When does the finite-range well r²(1 − r²)² first bind in the d wave? Pointwise and averaged bounds

Take H = −∇² − g v(r) (ħ = 1, mass ½) in the continuum in three dimensions, with v(r) = r²(1 − r²)² for r < 1 and v = 0 beyond. Bound states with ℓ = 2 appear at g = g₁, g₂, …. Write the radial function at zero energy as r²f, and bound g₁ by iterating from f₀ = 1. Compare the start 1 − 5r/6, and the case of ℓ = 3.

Bounds are rounded outwards (lower ones down, upper ones up), and Temple's parameter ρ is rounded down. Errors and gaps come from the printed numbers.

Let h = Gf be the bounded solution of −h″ − 6h′/r = v f on r ≤ 1 with h′(1) = −5h(1), which joins on to the radial function 1/r³ outside. G has a positive kernel and eigenvalues 1/gⱼ, so g₁ lies between the extremes of f/Gf for any positive f (Collatz–Wielandt). Put fₙ₊₁ = Gfₙ.

v f₀ = r² − 2r⁴ + r⁶
f₁ = 1/120 − r⁴/36 + r⁶/33 − r⁸/104
f₀/f₁ has its minimum 1/(1/120) = 120 at r = 0, and has its maximum 1/(8/6435) = 6435/8 = 804.375 at r = 1.
v f₁ = r²/120 − r⁴/60 − 7r⁶/360 + 17r⁸/198 − 1009r¹⁰/10296 + 85r¹²/1716 − r¹⁴/104
f₂ = 4003/86486400 − r⁴/4320 + r⁶/3960 + 7r⁸/37440 − 17r¹⁰/29700 + 1009r¹²/2100384 − 85r¹⁴/456456 + r¹⁶/34944
f₁/f₂ has its minimum (1/120)/(4003/86486400) = 720720/4003 ≈ 180.04 at r = 0, and has its maximum (8/6435)/(1024/218243025) = 33915/128 ≈ 264.96 at r = 1. Then f₃ and f₄ are found in the same way, but not written out.

G is symmetric, so aᵢ₊ⱼ = ∫₀¹ r⁶ v fᵢ fⱼ dr depends only on i + j, and each aₖ/aₖ₊₁ is a Rayleigh quotient above g₁.
a₀ = 1/9 − 2/11 + 1/13 = 8/1287 ≈ 0.006216006
a₁ = 1/1080 − 1/660 − 7/4680 + 17/2970 − 1009/175032 + 85/32604 − 1/2184 = 1024/43648605 ≈ 0.00002346009, a₀/a₁ = 33915/128 ≈ 264.9609
a₂ ≈ 1.0158497×10⁻⁷, a₁/a₂ = 8584290/37171 ≈ 230.9405
a₃ ≈ 4.5407621×10⁻¹⁰, a₂/a₃ ≈ 223.7179
a₄ ≈ 2.0473493×10⁻¹², a₃/a₄ ≈ 221.7874

Temple's inequality needs a number ρ ≤ g₂. Here Tr G = ∫₀¹ r v dr/5 = 1/120 ≈ 0.0083333, so g₁ ≤ a₁/a₂ ≤ 231 gives g₂ ≥ 1/(1/120 − 1/231) ≥ 249. Likewise Tr G² = 5/216216 ≈ 0.000023125 gives g₂ ≥ 477. With ρ = 477, g₁ ≥ (ρaₖ₊₁ − aₖ)/(ρaₖ₊₂ − aₖ₊₁) if the numerator is positive, and k = 0 gives about 0.00497445/0.0000249959. The row for fₙ gives the extremes of fₙ₋₁/fₙ, and then Temple's lower and Rayleigh's upper bound from the unrounded moments up to a₂ₙ, each pair with its relative gap.

iterate | least ratio | greatest | gap/g₁ | Temple | Rayleigh | gap/g₁
f₁ | 120 | 805 | 310% | 199 | 231.0 | 14%
f₂ | 180 | 265 | 38% | 220.10 | 221.79 | 0.76%
f₃ | 205 | 231.0 | 12% | 220.915 | 221.061 | 0.066%
f₄ | 215.8 | 223.8 | 3.6% | 220.9807 | 220.9942 | 0.0061%

A validated node count gives 220.98726 < g₁ < 220.98727, and g₂ ≈ 718.3. Measured from the middle of that interval, the last step divided the least ratio's error by 3.1 and Rayleigh's by 11. Knowing g₂ ≥ 718 would raise Temple's bound at f₂ to 220.924, and cut its error from 0.40% to 0.029%.

Starting instead from f₀ = 1 − 5r/6:
v f₀ = r² − 5r³/6 − 2r⁴ + 5r⁵/3 + r⁶ − 5r⁷/6
f₁ = 31/7560 − r⁴/36 + r⁵/60 + r⁶/33 − 5r⁷/252 − r⁸/104 + 5r⁹/756
f₀/f₁ has an interior minimum just above 181 at r ≈ 0.44, and has its maximum (1/6)/(9/20020) = 10010/27 ≈ 370.74 at r = 1. Then f₂ is found in the same way, but not written out.
a₀ = 1/9 − 1/6 − 47/396 + 5/18 − 7/234 − 5/42 + 5/108 = 47/54054 ≈ 0.0008695009
a₁ ≈ 3.7819441×10⁻⁶, a₀/a₁ ≈ 229.9084
a₂ ≈ 1.6943624×10⁻⁸, a₁/a₂ ≈ 223.2075
So a₁/a₂ gives g₁ ≤ 223.3, an error of 1.0% instead of 4.5%, and f₁/f₂ lies between 203 and 241, a gap of 17% instead of 38%.

For ℓ = 3, the radial function is r³f, −h″ − 8h′/r = v f with h′(1) = −7h(1), and aᵢ₊ⱼ = ∫₀¹ r⁸ v fᵢ fⱼ dr. From f₀ = 1:
v f₀ = r² − 2r⁴ + r⁶
f₁ = 1/168 − r⁴/44 + r⁶/39 − r⁸/120
f₀/f₁ has its minimum 1/(1/168) = 168 at r = 0, and has its maximum 1/(8/15015) = 15015/8 = 1876.875 at r = 1.
v f₁ = r²/168 − r⁴/84 − 31r⁶/1848 + 61r⁸/858 − 471r¹⁰/5720 + 11r¹²/260 − r¹⁴/120
f₂ = 899/40360320 − r⁴/7392 + r⁶/6552 + 31r⁸/221760 − 61r¹⁰/145860 + 157r¹²/434720 − 11r¹⁴/76440 + r¹⁶/44160
f₁/f₂ has its minimum (1/168)/(899/40360320) = 240240/899 ≈ 267.23 at r = 0, and has its maximum (8/15015)/(512/468495027) = 156009/320 ≈ 487.53 at r = 1.
a₀ = 1/11 − 2/13 + 1/15 = 8/2145 ≈ 0.003729604
a₁ = 1/1848 − 1/1092 − 31/27720 + 61/14586 − 471/108680 + 11/5460 − 1/2760 = 512/66927861 ≈ 7.650028×10⁻⁶, a₀/a₁ = 156009/320 ≈ 487.5281
a₂ ≈ 1.9249154×10⁻⁸, a₁/a₂ = 112487375/283043 ≈ 397.4215
a₃ ≈ 5.1249135×10⁻¹¹, a₂/a₃ ≈ 375.5996
a₄ ≈ 1.3900060×10⁻¹³, a₃/a₄ ≈ 368.6972
Tr G² = 23/2522520 ≈ 9.1179×10⁻⁶ and g₁ ≤ a₁/a₂ ≤ 397.5 allow ρ = 598. Temple's quotient at f₂ is about (1.13978×10⁻⁸)/(3.18732×10⁻¹¹), so the moments give 357.5 ≤ g₁ ≤ 368.7, while f₁/f₂ lies between 267 and 488. These gaps are 3.1% and 61% of the node count's g₁ ≈ 364.9.